Certified correlations of the spin-½ Heisenberg chain of linked tetrahedra

Each cell n ∈ ℤ has spins aₙ, bₙ, cₙ and dₙ of length ½ (ħ = 1), and

H = Σₙ [aₙ·bₙ + aₙ·cₙ + aₙ·dₙ + bₙ·cₙ + bₙ·dₙ + cₙ·dₙ + dₙ·aₙ₊₁].

Bound the mean of O = aₙ·aₙ₊₁, averaged over n, in every ground state, and then other correlations.

Bounds are rounded outwards (lower ones down, upper ones up). Widths come from the printed bounds.

The spectrum of O runs from −0.75 to 0.25. A matrix-product state of bond dimension χ = 48 has energy at most U = −1.6362 per cell. A ground state of H is a trial state for H + tΣₙO, so if that operator's energy is at least L(t), then t⟨O⟩ ≥ L(t) − U.

For t = 1, that operator is the sum of the translates of

K = a₁·b₁ + a₁·c₁ + a₁·d₁ + b₁·c₁ + b₁·d₁ + c₁·d₁ + d₁·a₂ + a₁·a₂.

The sectors of K begin at −2 for total spin ½, −0.5 for 3/2 and 2 for 5/2. So ⟨O⟩ ≥ (−2 + 1.6362)/1 ≥ −0.364.

Averaged over translations, any state's density matrix on the consecutive sites a₁, b₁, c₁, d₁, a₂, b₂, c₂, d₂, a₃, b₃, c₃ (written a₁…c₃) has equal marginals on its first and last seven spins. Minimizing the energy over all such matrices, at round values of t picked with hindsight from the optimization below, gives:

t | L(t) | ⟨O⟩
−10 | −4.102 | ≤ 0.247
−5 | −2.865 | ≤ 0.246
−2 | −2.138 | ≤ 0.251
0.1 | −1.6637 | ≥ −0.275
0.2 | −1.6434 | ≥ −0.036
0.5 | −1.677 | ≥ −0.082

With t optimized for each side, and shown rounded, the interval closes as follows. Each row rests on separate certificates, which are not printed. At infinite t, H drops out, which leaves a bound on O alone, such as an end of its spectrum. Widths are fractions of the operator's spectral range.

best cluster tried of each length, by L(0) | L(0) | best t (lower, upper) | ⟨O⟩ | width | time
a₁…a₂ | −1.75001 | 0.81, −∞ | −0.359 to 0.25 | 61% | 0.3 s
a₁…b₂ | −1.75001 | 0.81, −∞ | −0.359 to 0.25 | 61% | 0.07 s
a₁…c₂ | −1.75001 | 0.41328, −∞ | −0.167 to 0.25 | 42% | 0.07 s
a₁…d₂ | −1.75001 | 0.2949, −∞ | −0.136 to 0.25 | 39% | 0.1 s
a₁…a₃ | −1.685 | 0.21048, −5.1 | −0.024 to 0.246 | 27% | 0.3 s
a₁…b₃ | −1.685 | 0.217, −5.1 | −0.018 to 0.246 | 26% | 0.7 s
a₁…c₃ | −1.685 | 0.23, −5.1 | −0.005 to 0.246 | 25% | 2 s

Without any U, a₁…c₃ allows −0.501 to 0.25; with U = −0.74999 (χ = 1), −0.501 to 0.25; with U = −1.541 (χ = 2), −0.251 to 0.25; with U = −1.623 (χ = 4), −0.062 to 0.248.

The same method bounds other means. The last two columns, from the density matrix that gives L(0) and from the trial state, are uncertified.

operator | spectral range | proved on a₁…c₃ | width | at L(0) | trial state
aₙ·bₙ | 1 | −0.561 to 0.237 | 80% | 0.000 | 0.000
aₙ·dₙ | 1 | −0.671 to 0.024 | 70% | −0.467 | −0.463
bₙ·cₙ | 1 | −0.75 to −0.041 | 71% | −0.750 | −0.750
dₙ·aₙ₊₁ | 1 | −0.671 to −0.215 | 46% | −0.467 | −0.424
aₙ·aₙ₊₁ | 1 | −0.005 to 0.246 | 25% | 0.208 | 0.182
dₙ·aₙ₊₂ | 1 | −0.356 to 0.001 | 36% | −0.232 | −0.142
aₙ·dₙ₊₁ | 1 | −0.356 to 0.063 | 42% | −0.232 | −0.159
aₙ·aₙ₊₂ | 1 | −0.161 to 0.246 | 41% | 0.208 | 0.104

The signs of ⟨aₙ·bₙ⟩, ⟨aₙ·dₙ⟩, ⟨aₙ·aₙ₊₁⟩, ⟨dₙ·aₙ₊₂⟩, ⟨aₙ·dₙ₊₁⟩ and ⟨aₙ·aₙ₊₂⟩ stay open.